Bounds on the magnetization curve of the mixed-spin (1/2, 1) Heisenberg antiferromagnet on the triangular kagome lattice with the short diagonals of its dodecagons, J = (1/4, 1/2, 1, 1)

Spins 1/2 (A sites) and 1 (B sites) sit on the infinite triangular kagome lattice with the short diagonals of its dodecagons. Its 2D cell has nine sites (A1 to A3, B1 to B6), and B1(0,−1) is B1 shifted by (0,−1) cells. Each cell's 30 bonds form four symmetry classes:
class 1, J₁ = 1/4: A1–B1(0,−1), A1–B3(1,−1), A1–B4, A1–B6, A2–B1, A2–B2, A2–B4, A2–B5, A3–B2, A3–B3, A3–B5(−1,0), A3–B6 (making a connected net)
class 2, J₂ = 1/2: B1–B3(1,0), B1–B5, B2–B4, B2–B6, B3–B5(−1,0), B4–B6 (making triangles)
class 3, J₃ = 1: A1–A2, A1–A2(0,−1), A1–A3, A1–A3(1,−1), A2–A3, A2–A3(1,0) (short diagonals, making a connected net)
class 4, J₄ = 1: B1–B2, B1–B6(0,1), B2–B3, B3–B4(−1,1), B4–B5, B5–B6(1,0) (short diagonals, making hexagons)
H = Σ J Sᵢ·Sⱼ − h Σ Sᶻᵢ counts each bond once, with ħ = 1. Bound the ground-state energy per site e at every h ≥ 0, and the field h* at which all spins become polarized.

Decimal bounds and ranges are rounded outwards (lower ends down, upper ends up). Gaps and the trial energy's size come from the rounded bounds.

Let c₁, c₂, c₃, c₄ be the mean of ⟨S·S⟩ over each class, and m that of ⟨Sᶻ⟩, which by site letter is m = (1/3)m(A) + (2/3)m(B). Then e = (1/3)c₁ + (1/3)c₂ + (2/3)c₃ + (2/3)c₄ − hm. A piece with total spin T has Tᶻ ≤ T, so any rising line under its levels, plotted against T, is an operator inequality in Tᶻ. Averaged over the piece's symmetry copies, it holds for these means in any state. S₁, S₂, … are a piece's spins as listed, and a sum of spins shares its letter with its quantum number.

The bond A1–B1(0,−1) has levels −1, 1/2 at T = 1/2, 3/2, so c₁ ≥ max[−1, (3/2)m(A) + (3/2)m(B) − 7/4].
The bond B1–B3(1,0) has levels −2, −1, 1 at T = 0, 1, 2, so c₂ ≥ max[−2, 2m(B) − 2, 4m(B) − 3].
The bond A1–A2 has levels −3/4, 1/4 at T = 0, 1, so c₃ ≥ max[−3/4, 2m(A) − 3/4].
The bond B1–B2 likewise gives c₄ ≥ max[−2, 2m(B) − 2, 4m(B) − 3].
(a) On the triangle {A2, B1, B2}, T = S₁+S₂+S₃ gives S₁·S₂ + S₁·S₃ + S₂·S₃ = (1/2)T(T+1) − 19/8. Its lowest level for each T is −2, −1/2, 2 at T = 1/2, 3/2, 5/2, and Tᶻ averages to m(A) + 2m(B). So
  2c₁ + c₄ ≥ max[−2, (3/2)m(A) + 3m(B) − 11/4, (5/2)m(A) + 5m(B) − 17/4].
(b) On the triangle {B1, B5, B3(1,0)}, T = S₁+S₂+S₃ gives S₁·S₂ + S₁·S₃ + S₂·S₃ = (1/2)T(T+1) − 3. Its lowest level for each T is −3, −2, 0, 3 at T = 0, 1, 2, 3, and Tᶻ averages to 3m(B). So
  3c₂ ≥ max[−3, 3m(B) − 3, 6m(B) − 4, 9m(B) − 6].
(c) On the triangle {A1, A2, A3}, T = S₁+S₂+S₃ gives S₁·S₂ + S₁·S₃ + S₂·S₃ = (1/2)T(T+1) − 9/8. Its lowest level for each T is −3/4, 3/4 at T = 1/2, 3/2, and Tᶻ averages to 3m(A). So
  3c₃ ≥ max[−3/4, (9/2)m(A) − 3/2].
(d) On the 5-site piece {B1, B2, B6(0,1), B5, B3(1,0)}, K = S₄+S₅, L = S₂+S₃+K and T = S₁+L give 2S₁·L + S₄·S₅ = T(T+1) − L(L+1) + (1/2)K(K+1) − 4. Its lowest level for each T is −6, −8, −9, −9, −1, 9 at T = 0, 1, 2, 3, 4, 5, and Tᶻ averages to 5m(B). So
  5c₂ + 4c₄ ≥ max[−9, 40m(B) − 33, 50m(B) − 41].

Minimizing e under these, with c₁ ≤ 1/2, c₂ ≤ 1, c₃ ≤ 1/4, c₄ ≤ 1, |m(A)| ≤ 1/2 and |m(B)| ≤ 1, gives a broken line:
h | optimal c₁, c₂, c₃, c₄ | optimal m(A), m(B) | e ≥
0 to 7/10 | 0, −1/5, −1/4, −2 | 1/6, 0 | −47/30 − (1/18)h
7/10 to 29/20 | −1/6, −7/15, −1/4, −5/3 | 1/6, 1/6 | −67/45 − (1/6)h
29/20 to 11/4 | −5/52, −9/13, −1/4, −18/13 | 1/6, 4/13 | −211/156 − (61/234)h
11/4 to 13/4 | −1/12, −2/3, −1/4, −4/3 | 1/6, 1/3 | −47/36 − (5/18)h
13/4 to 15/4 | 0, −1/3, −1/4, −1 | 1/6, 1/2 | −17/18 − (7/18)h
15/4 to 21/4 | 1/4, −1/3, 1/4, −1 | 1/2, 1/2 | −19/36 − (1/2)h
21/4 to 23/4 | 1/3, 0, 1/4, −1/3 | 1/2, 2/3 | 1/18 − (11/18)h
above 23/4 | 1/2, 1, 1/4, 1 | 1/2, 1 | 4/3 − (5/6)h
As e is concave in h, and its slope is at least −5/6, only the corners need proof, each by a positive combination of the inequalities. For example:
  h = 0: e = (7/30)c₄ + (1/6)(2c₁ + c₄) + (2/3)c₃ + (1/15)(5c₂ + 4c₄) ≥ −7/15 − 1/3 − 1/6 − 3/5 = −47/30
  h = 13/4: e = (1/2)(c₄ − 2m(B)) + (1/12)(4c₁ + 2c₄ − 3m(A) − 6m(B)) + (1/3)(c₂ − 2m(B)) + (1/9)c₃ + (5/18)(2c₃ − 3m(A)) ≥ −1 − 11/24 − 4/9 − 1/36 − 5/18 = −53/24
  h = 23/4: e = (1/6)(−m(A)) + (2/3)(c₃ − 2m(A)) + (1/2)(c₄ − 4m(B)) + (1/12)(4c₁ + 2c₄ − 5m(A) − 10m(B)) + (1/3)(c₂ − 3m(B)) ≥ −1/12 − 1/2 − 3/2 − 17/24 − 2/3 = −83/24

Trial states give upper bounds. In the cone state the spins have azimuth 0° at A1, 120° at A2, 240° at A3, 0° at B1, 180° at B2, 0° at B3, 60° at B4, 240° at B5, 300° at B6, advancing by 120° and 240° per cell along the axes, and one polar angle θ. So e ≤ −(11/12) sin²θ + (4/3) cos²θ − (5/6)h cos θ, which is least at cos θ = (5/27)h, up to 1.
State 1 has all spins up: c₁ = 1/2, c₂ = 1, c₃ = 1/4, c₄ = 1 and m = 5/6, so e ≤ 4/3 − (5/6)h.

The pieces are added one at a time below. Gaps are relative to 0.916, the size of the trial energy at h = 0. The last column is what the inequalities allow once e is at most the trial energy, before that is rounded.
h | e ≥ from bonds | with (a) | with (b) | with (c) | with (d) | e ≤ | gap | m over its saturated value
0 | −2.834 | −2.500 | −2.167 | −1.834 | −1.567 | −0.916 (cone) | 71% | ≤ 0.48
1 | −2.834 | −2.500 | −2.167 | −1.889 | −1.656 | −0.993 (cone) | 72% | ≤ 0.61
2 | −2.834 | −2.500 | −2.167 | −1.945 | −1.874 | −1.225 (cone) | 71% | ≤ 0.72
3 | −2.834 | −2.584 | −2.348 | −2.139 | −2.139 | −1.611 (cone) | 58% | 0.01 to 0.81
4 | −3.167 | −2.875 | −2.653 | −2.528 | −2.528 | −2.151 (cone) | 41% | 0.19 to 0.90
5 | −3.500 | −3.250 | −3.028 | −3.028 | −3.028 | −2.845 (cone) | 20% | 0.43 to 0.99

Above h = 23/4 the lower bound equals the polarized state's energy, so h* ≤ 23/4. The cone is lower than that state up to h = 27/5. Small tilts εu, with u = 0, 0, 0, 5, −4, 4, 5, −4, −4 on A1, A2, A3, B1, B2, B3, B4, B5, B6 and reversed with each step along the first axis, do better. As Σ(uᵢ − uⱼ)² is 228, 324, 0 and 452 by class, they change a cell's energy by ε²/2 times hΣSᵢuᵢ² − ΣJSᵢSⱼ(uᵢ − uⱼ)² = 114h − 1285/2, which is negative for h < 1285/228. So 5.635 ≤ h* ≤ 5.750.